A two-electron CdTe quantum dot in a magnetic field

Two electrons move in a continuous plane with ħω₀ = 2 meV of parabolic confinement and a perpendicular field of 0.4 T. CdTe is modelled by one band with m* = 0.096, dielectric constant 10.2 and |g*| = 1.6, taking 1 hartree = 27211.4 meV and μ_B = 0.057884 meV/T as exact. Is the ground state a singlet or a triplet?

Bounds on ε, on energies and on the fields at which levels change order are rounded outwards (lower ones down, upper ones up). Percentages come from the printed bounds.

In meV, ½ħω_c = 0.057884 × 0.4/0.096 = 0.241183, ħω = √(2² + 0.241183²) = 2.01449, and the effective hartree is 27211.4 × 0.096/10.2² = 25.1086. So the relative motion is p² + r²/4 + λ/r with λ = √(25.1086/2.01449) = 3.53044. If λ/r raises its lowest level of angular momentum m by ε, the energy is 2.01449(2 + m + ε) − 0.241183m, less 1.6 × 0.057884 × 0.4 = 0.037046 for the triplets of odd m. Only m ≥ 0 can win.

In the free state, Bazley gives ε ≥ min(λ/⟨r⟩, 2), and first order ε ≤ λ⟨r⟩/(2m + 1). The tangent 1/r ≥ 3/2a − r²/2a³ leaves an oscillator.
m | ⟨r⟩ | Bazley | a | tangent | first order
0 | √(π/2) | 2.000 | 2.1 | 2.5217 + 1(√0.2376 − 1), so 2.009 | 4.425
1 | (3/2)√(π/2) | 1.877 | 2.4 | 2.2065 + 2(√0.4892 − 1), so 1.605 | 2.213
2 | (15/8)√(π/2) | 1.502 | 2.7 | 1.9614 + 3(√0.6413 − 1), so 1.363 | 1.660

Now let f be that state times n powers of r. Rayleigh–Ritz gives upper bounds, and the inner projection λ/r ≥ λ|g⟩⟨g|r|g⟩⁻¹⟨g|, on the functions g = (free Hamiltonian − energy)f, gives lower ones.
m | at λ = 0 | simple bounds | n = 8
0 | 4.029 | [8.076, 12.944] | [9.27796, 9.27797]
1 | 5.765 | [9.546, 10.224] | [9.59483, 9.59484]
2 | 7.576 | [10.601, 10.920] | [10.67473, 10.67474]
The tangent at a = 3 puts m = 3 above 11.734 even with the Zeeman term, and rises by about 1.5 for each further m. So the ground state is the m = 0 singlet, with the m = 1 triplet 0.31686 to 0.31688 meV higher. Of the listed m, the simple bounds would leave m = 0 and 1 open.

The first five m have these energies at other fields, where a higher m may lie lower.
B (T) | ħω | λ | m = 0 | m = 1 | m = 2 | m = 3 | m = 4
0 | √(4 + 0²) = 2.000 | 3.543 | [9.224, 9.225] | [9.814, 9.815] | [11.087, 11.088] | [12.648, 12.649] | [14.350, 14.351]
0.1 | √(4 + 0.06030²) = 2.001 | 3.542 | [9.228, 9.229] | [9.748, 9.749] | [10.971, 10.972] | [12.463, 12.464] | [14.115, 14.116]
0.2 | √(4 + 0.1206²) = 2.004 | 3.540 | [9.238, 9.239] | [9.689, 9.690] | [10.863, 10.864] | [12.288, 12.289] | [13.892, 13.893]
0.6 | √(4 + 0.3618²) = 2.032 | 3.515 | [9.343, 9.344] | [9.528, 9.529] | [10.520, 10.521] | [11.692, 11.693] | [13.118, 13.119]
0.8 | √(4 + 0.482367²) = 2.05735 | 3.493 | [9.435, 9.436] | [9.490, 9.491] | [10.398, 10.399] | [11.453, 11.454] | [12.799, 12.800]
1.2 | √(4 + 0.7236²) = 2.127 | 3.436 | [9.689, 9.690] | [9.494, 9.495] | [10.250, 10.251] | [11.087, 11.088] | [12.293, 12.294]

These selected pairs of levels provably change order:
m | n | between (T) | width/upper end | time
0 and 1 | 2 | 0.56 and 2.63 | 79% | 0.31 s
0 and 1 | 3 | 0.8847 and 0.8908 | 0.68% | 0.27 s
0 and 1 | 4 | 0.88722 and 0.88725 | 0.0034% | 0.24 s
0 and 1 | 6 | 0.88722 and 0.88723 | 0.0011% | 0.21 s
1 and 3 | 8 | 3.74170 and 3.74171 | 0.00027% | 0.24 s
1 and 2 | 8 | 4.89835 and 4.89836 | 0.00020% | 0.27 s